Is there a complete gap above band 8 of a square lattice with plane group p4?

An atom in the infinite continuum has H = −∇² + V with

V = −2.5 (cos x + cos y) − 1.5 (cos 2x + cos 2y) + 1.5 [cos(2x + y) + cos(x − 2y)].

Lengths are in units of a/2π and energies of (2πħ/a)²/2m, for a square of side a. Reciprocal vectors G = (h, j) have integer entries, and |G|² = h² + j². Bound Δ = min E₉(k) − max E₈(k), over the whole Brillouin zone of the primitive cell.

Bounds are rounded outwards (lower ones down, upper ones up), and squared distances are rounded up. Percentages and bounds on Δ come from the printed numbers, unless marked “before rounding” or “by slope”.

Term by term V ≥ −(2.5×2 + 1.5×2 + 1.5×2) = −11, and subdividing the cell proves V ≥ v = −5.01. Treated as separate oscillators (uncertified), the wells give no gap above band 8, to the digits shown.

well at (in units of π) | per primitive cell | V | curvatures κ | quanta √(2κ) | lowest level
(0, 0) | 1 | −5.00 | 1.00, 1.00 | 1.41, 1.41 | −3.59
(1, 1) | 1 | −1.00 | 11.0, 11.0 | 4.69, 4.69 | 3.69

Symmetry and time reversal leave 1/4 of the zone, a triangle with corners Γ = (0, 0), M = (1/2, 1/2) and M′ = (1/2, −1/2), where |k|² ≤ 1/2. Plane waves up to a cutoff give upper bounds. On the rest H(k) ≥ d(G) = (|G| − |k|max)² − 5.01. If every d exceeds 2.9, subtracting Σ V|G⟩⟨G|V/(d − 2.9) over them (Schur) gives a lower matrix, whose levels below 2.9 are lower bounds at every k. Where a coarse search puts the edges, the two matrices give:

G² up to | waves | least d | E₈ at (1/5, 1/5) | E₉ at Γ
2 | 9 | (√4 − 0.707)² − 5.01 ≈ −3.3 | ≤ 4.337, no lower bound | ≤ 4.237, no lower bound
5 | 21 | (√8 − 0.707)² − 5.01 ≈ −0.5 | ≤ 2.353, no lower bound | ≤ 2.468, no lower bound
13 | 45 | (√16 − 0.707)² − 5.01 ≈ 5.8 | [1.552, 1.764] | [1.780, 1.956]
29 | 97 | (√32 − 0.707)² − 5.01 ≈ 19.5 | [1.71523, 1.71566] | [1.91313, 1.91350]
53 | 177 | (√58 − 0.707)² − 5.01 ≈ 42.7 | [1.715401, 1.715403] | [1.913287, 1.913289]

With 177 waves, the symmetry points and corners show that Δ ≤ 1.914 − 1.646 = 0.268:

k | levels for V = 0 | lower bands, roughly | E₈ | E₉
Γ | 0, 1 (×4), 2 (×4) | −3.21, −1.42, −1.42, −1.00, −0.65, 1.39, 1.50 | [1.504, 1.505] | [1.913, 1.914]
X = (1/2, 0) | 1/4 (×2), 5/4 (×4), 9/4 (×2), 13/4 (×4) | −3.20, −1.61, −1.42, −0.88, −0.07, 0.20, 1.50 | [1.589, 1.590] | [1.917, 1.918]
M | 1/2 (×4), 5/2 (×8) | −3.20, −1.61, −1.61, −0.41, 0.20, 0.20, 0.20 | [1.646, 1.647] | [2.761, 2.762]

In between, use that H(k) − |k|² is affine in k. Cut the domain into six cells and freeze the eight lowest states of each centre. Their top Ritz value is at least E₈ and convex in k, so the corners prove E₈ ≤ 1.891:

corners | top Ritz value there
Γ, (1/4, 1/4), (1/2, 0) | 1.891, 1.855, 1.735
Γ, (1/2, 0), (1/4, −1/4) | 1.851, 1.770, 1.854
(1/4, −1/4), (1/2, −1/4), M′ | 1.768, 1.702, 1.703
(1/4, −1/4), (1/2, 0), (1/2, −1/4) | 1.778, 1.786, 1.710
(1/4, 1/4), (1/2, 1/4), (1/2, 0) | 1.771, 1.712, 1.797
(1/4, 1/4), M, (1/2, 1/4) | 1.769, 1.703, 1.702

For E₉, cut the domain afresh, and in each cell add to the lower matrix a large multiple of the projector on the centre's eight lowest states. That has rank eight, so the least eigenvalue μ is still at most E₉. For any point c, μ − |k − c|² is concave in k, so its least value at the corners bounds the whole cell. With rounded entries this gives E₉ ≥ 1.667:

corners | μ there | c | squared distance to c | least difference
Γ, (1/4, 0), (1/4, −1/4) | 1.717, 1.842, 2.196 | Γ | 0, 0.063, 0.125 | 1.717
Γ, (1/4, 1/4), (1/4, 0) | 1.717, 2.215, 1.836 | Γ | 0, 0.125, 0.063 | 1.717
(1/4, −1/4), (1/2, 0), M′ | 2.371, 1.667, 2.745 | (1/2, 0) | 0.125, 0, 0.250 | 1.667
(1/4, 0), (1/4, 1/4), (1/2, 0) | 1.828, 2.263, 1.810 | (0.41, 0) | 0.026, 0.089, 0.009 | 1.801
(1/4, 0), (1/2, 0), (1/4, −1/4) | 1.812, 1.829, 2.281 | (0.34, 0) | 0.009, 0.026, 0.071 | 1.803
(1/4, 1/4), M, (1/2, 0) | 2.370, 2.744, 1.668 | (1/2, 0) | 0.125, 0.250, 0 | 1.668

Conversely, E₈ ≥ 1.7173624 at about (0.189, −0.167), found by the bisection below, and E₉ ≤ 1.9132881 at Γ, so Δ ≤ 0.1959257. The slack is the distance to that, as a share of its size. Now bisect the worst cell repeatedly, each half keeping its parent's bound if that is better. Here the corner values and distances aren't rounded. For comparison, the last column uses only that √(E + 5.01) has slope at most 1 in k, with at least as many cells.

cells | max E₈ ≤ | min E₉ ≥ | Δ ≥ | slack | time | Δ ≥, by slope
1 + 1 | 3.029 | 1.196 | −1.833 | 1036% | 27 ms | −5.160
6 + 6 | 1.891 | 1.667 | −0.224 | 214% | 0.2 s | −2.063
24 + 24 | 1.765 | 1.820 | 0.055 | 72% | 0.9 s | −0.923
100 + 100 | 1.7190 | 1.9108 | 0.1918 | 2.1% | 3.6 s | −0.293
400 + 400 | 1.7173629 | 1.9132873 | 0.1959244 | 0.00066% | 14 s | −0.004

So 0.1959244 ≤ Δ ≤ 0.1959257, and the gap is complete. Before rounding, the cutoff's uncertainty in the two levels behind the upper bound makes up nearly all of this interval. Discarding the cells whose bounds rule them out puts the maximum within 0.003 of (0.189, −0.167) and the minimum within 0.00098 of Γ, up to symmetry, so the gap is indirect. The symmetry points and corners alone overestimate Δ by at least 1.913 − 1.647 − 0.196 = 0.07.

The same proof at other depths gives:

V scaled by | max E₈ | min E₉ | Δ
0.25 | [2.668, 2.669] | [2.253, 2.254] | [−0.416, −0.414]
0.5 | [2.560, 2.561] | [2.343, 2.345] | [−0.218, −0.215]
0.75 | [2.189, 2.190] | [2.341, 2.343] | [0.151, 0.154]
1 | [1.7173624, 1.7173629] | [1.9132873, 1.9132881] | [0.1959244, 0.1959257]

The gap opens between 0.5 and 0.75 times this depth.